Two electrons on a 3-sphere, between two solvable couplings

Two electrons on the surface of a 3-sphere in ℝ⁴ have H = −½(∇₁² + ∇₂²) + V, with V = 4/r along the chord r, for unit radius. For a radius of 4 bohr the energy is E/16 hartree. E is the lowest level of symmetry ¹P°, whose states are functions of r times z₁ + z₂.

Bounds are rounded outwards (lower ones down, upper ones up), and λ's fraction of the way between the solvable couplings is rounded down. Relative errors come from the printed numbers.

Write the state as f(r) times the free state with orbital momenta 0 and 1. On f, H = 3/2 + K + V, and means ⟨…⟩ have the weight r²(4 − r²)^(3/2) on [0, 2]. Here Krᵏ = ¼k(k + 6) rᵏ − k(k + 1) rᵏ⁻². With V = λ/r and ε = E − 3/2, f = Σcₖrᵏ needs k(k + 1)cₖ = λcₖ₋₁ + [¼(k − 2)(k + 4) − ε]cₖ₋₂, with c₀ = 1.

To end at degree 1 the series needs ε = 7/4, and then c₁ = (1/2)λ and c₂ = −7/24 + (1/12)λ². The largest zero of c₂, λ² = 7/2, λ ≈ 1.87083, gives the nodeless ground state f ≈ 1 + 0.9354r.

To end at degree 2 the series needs ε = 4, and then c₁ = (1/2)λ, c₂ = −2/3 + (1/12)λ² and c₃ = −(43/288)λ + (1/144)λ³. The largest zero of c₃, λ² = 43/2, λ ≈ 4.63681, gives likewise f ≈ 1 + 2.318r + 1.125r².

ε(λ) is concave, being a minimum of linear functions, and λ = 4 lies at least 0.76977 of the way from 1.87083 to 4.63681, so ε ≥ 7/4 + 0.76977 × 9/4 ≥ 3.481. The two exact states, used as trial states, give the tangents 7/4 + 2.12917 × 0.87032 ≤ 3.6031 and 4 − 0.63681 × 0.77019 ≤ 3.5096, whose slopes are their means of 1/r.

At λ = 4 itself, take ε = 3.31, the best from a scan, and stop at degree 2, working with exact coefficients and rounding only for display:
f ≈ 1 + 2r + 0.78167r²
(K + V − 3.31)f ≈ 0.006667r + 0.5394r².
Both are positive, so Barta gives ε ≥ 3.31.

⟨Krᵏ⟩ = 0 and ⟨r⟩ = μ = (128/35)/π ≈ 1.164105 give ⟨r²⟩ = 3/2, ⟨r³⟩ = (16/9)μ and ⟨r⁴⟩ = 3. So Barta's unrounded f has ⟨f²⟩ ≈ 22.305, mean 3.31 + 0.194786 and variance 0.00185. The series ends at degree 3 with one change of sign at λ ≈ 2.520, where the second level is therefore at least 27/4, and it rises with λ, so Temple subtracts 0.00185/(27/4 − 3.504786).

Against the estimate ε ≈ 3.50440234 from 14 powers:
method | ε | relative error
chord | ≥ 3.481 | 0.67%
series of degree 2 | ≥ 3.31 | 5.5%
Temple | ≥ 3.50421 | 0.0055%
better tangent | ≤ 3.5096 | 0.15%
mean of Barta's f | ≤ 3.50479 | 0.011%
Hence 5.00421 ≤ E ≤ 5.00479.